Rydberg blockade on a king's graph with vacancies (17 atoms), at detuning Δ = 2

17 atoms sit on a square grid of spacing 1 (dots are empty):
  .  1  2  3  .
  4  .  5  6  7
  .  .  .  .  8
  9 10 11 12 13
 14 15  . 16 17
A radius of 1.6 blockades 31 pairs. No such pair may be doubly excited. In units of half the Rabi frequency, H = −Σ σˣᵢ − Δk on the allowed configurations, where k counts excited atoms and Δ = 2. Bound the lowest energy E₀.

Bounds, including those on Hψ/ψ, ⟨k⟩ and the cliques' levels, are rounded outwards (lower ones down, upper ones up). Widths come from the printed bounds.

Keeping the blockade only inside the cliques {1,4}, {2,3,5,6}, {7,8}, {9,10,14,15}, {11}, {12,13,16,17} enlarges the space, which can only lower the energy. Each clique is then a superatom whose drive grows as √size, with lowest level −(2 + √(4 + 4×4))/2 > −3.237, −(2 + √(4 + 4×2))/2 > −2.733 and −(2 + √(4 + 4×1))/2 > −2.415, so E₀ ≥ −3×3.237 − 2×2.733 − 2.415 = −17.592.

Off-diagonal elements are ≤ 0, so E₀ ≥ min Hψ/ψ for any ψ > 0 (Barta). The N(k) configurations with k excitations leave at most F(k) atoms free to be excited. Take ψ = 1ᵏ. Then Hψ/ψ (last column) is lowest for an excited set that leaves the most free:
k | N | such a set | its free atoms | F | −k − 2k − F ≥
0 | 1 | {} | {1…17} | 17 | −17
1 | 17 | {4} | {2,3,5…17} | 15 | −18
2 | 105 | {2,4} | {7…17} | 11 | −17
3 | 286 | {2,4,7} | {9…17} | 9 | −18
4 | 331 | {4,9,11,17} | {2,3,5,6,7,8} | 6 | −18
5 | 134 | {4,8,9,11,17} | {2,3,5} | 3 | −18
6 | 16 | {1,3,8,9,11,17} | {} | 0 | −18
So this ψ gives E₀ ≥ −18.00. From above, ψ = 1.5ᵏ weights the rows by N×2.25ᵏ ≈ 1, 38.3, 532, 3258, 8483, 7727, 2076. The unrounded weights give ⟨k⟩ ≥ 4.336, so E₀ ≤ −(2 + 2/1.5)⟨k⟩ ≤ −14.45.

Now let ψ be any function of k. Barta gives E₀ ≥ −17.97 if every ratio r(k) = ψ(k+1)/ψ(k) has F(k)r(k) ≤ 17.97 − 2k − k/r(k−1). Rounding each down:
  r(0) = 17.97/17 → 1.057
  r(1) = (17.97 − 2 − 1/1.057)/15 → 1.0015
  r(2) = (17.97 − 4 − 2/1.0015)/11 → 1.0884
  r(3) = (17.97 − 6 − 3/1.0884)/9 → 1.0237
  r(4) = (17.97 − 8 − 4/1.0237)/6 → 1.0104
  r(5) = (17.97 − 10 − 5/1.0104)/3 → 1.0071
and finally 17.97 − 12 − 6/1.0071 ≈ 0.012 ≥ 0. This is a tridiagonal eigenproblem with squared off-diagonals (k+1)F(k) = 17, 30, 33, 36, 30, 18. Rayleigh's upper bound replaces F(k) by its mean (k+1)N(k+1)/N(k), giving 17, 2²×105/17 ≈ 24.7, 3²×286/105 ≈ 24.5, 4²×331/286 ≈ 18.5, 5²×134/331 ≈ 10.1, 6²×16/134 ≈ 4.30.

Or each excited atom brings its own factor:
atoms | neighbours | factor | true occupation ≈
4 | 4: {1} | 1.47 | 0.81
1 | 1: {2,4,5} | 1.21 | 0.03
7 | 7: {3,6,8} | 1.26 | 0.38
9, 14 | 9: {10,14,15} | 1.19 | 0.38
17 | 17: {12,13,16} | 1.19 | 0.67
2, 5 | 2: {1,3,5,6} | 0.96 | 0.31
3 | 3: {2,5,6,7} | 1.12 | 0.12
8 | 8: {6,7,12,13} | 1.26 | 0.39
10, 15 | 10: {9,11,14,15} | 0.47 | 0.01
11 | 11: {10,12,15,16} | 1.68 | 0.81
13 | 13: {8,12,16,17} | 1.19 | 0.12
16 | 16: {11,12,13,17} | 0.47 | 0.01
6 | 6: {2,3,5,7,8} | 0.27 | 0.01
12 | 12: {8,11,13,16,17} | 0.47 | 0.003
Of the 890 configurations, none is worse than the first of these three:
  {1,6} excited, {9…17} free: −4 − 1/1.21 − 1/0.27 − 4×1.19 − 4×0.47 − 1.68 ≥ −16.851
  {2,4,7} excited, {9…17} free: −6 − 1/0.96 − 1/1.47 − 1/1.26 − 4×1.19 − 4×0.47 − 1.68 ≥ −16.836
  {4} excited, {2,3,5…17} free: −2 − 1/1.47 − 2×0.96 − 1.12 − 0.27 − 2×1.26 − 4×1.19 − 4×0.47 − 1.68 ≥ −16.831
So E₀ ≥ −16.851, against −18.00 with one factor.

Barta's and Rayleigh's bounds, each optimized separately, with parameters counted after symmetry and widths relative to the 3.7704 that driving provably gains below −12:
  ψ(k), from the two tridiagonal eigenvalues (6 parameters): [−17.9676, −14.6233], 89%
  a factor per excited atom (14 parameters): [−16.7979, −15.7147], 29%
  × a function of k (19 parameters): [−16.6188, −15.7181], 24%
  × a factor per free atom (30 parameters, 0.3 s): [−15.9010, −15.7637], 3.6%
  × pair factors at distance 2 in the blockade graph (38 parameters, 0.4 s): [−15.8879, −15.7644], 3.3%
  eigenvector (all 890 configurations): [−15.7705, −15.7704]

Eigenvectors also give E₀ ≥ −14.6083 at Δ = 1.75 and −16.9794 at 2.25. By concavity in Δ, the ground state's ⟨k⟩ lies between 4(15.7704 − 14.6083) = 4.6484 and 4(16.9794 − 15.7704) = 4.836.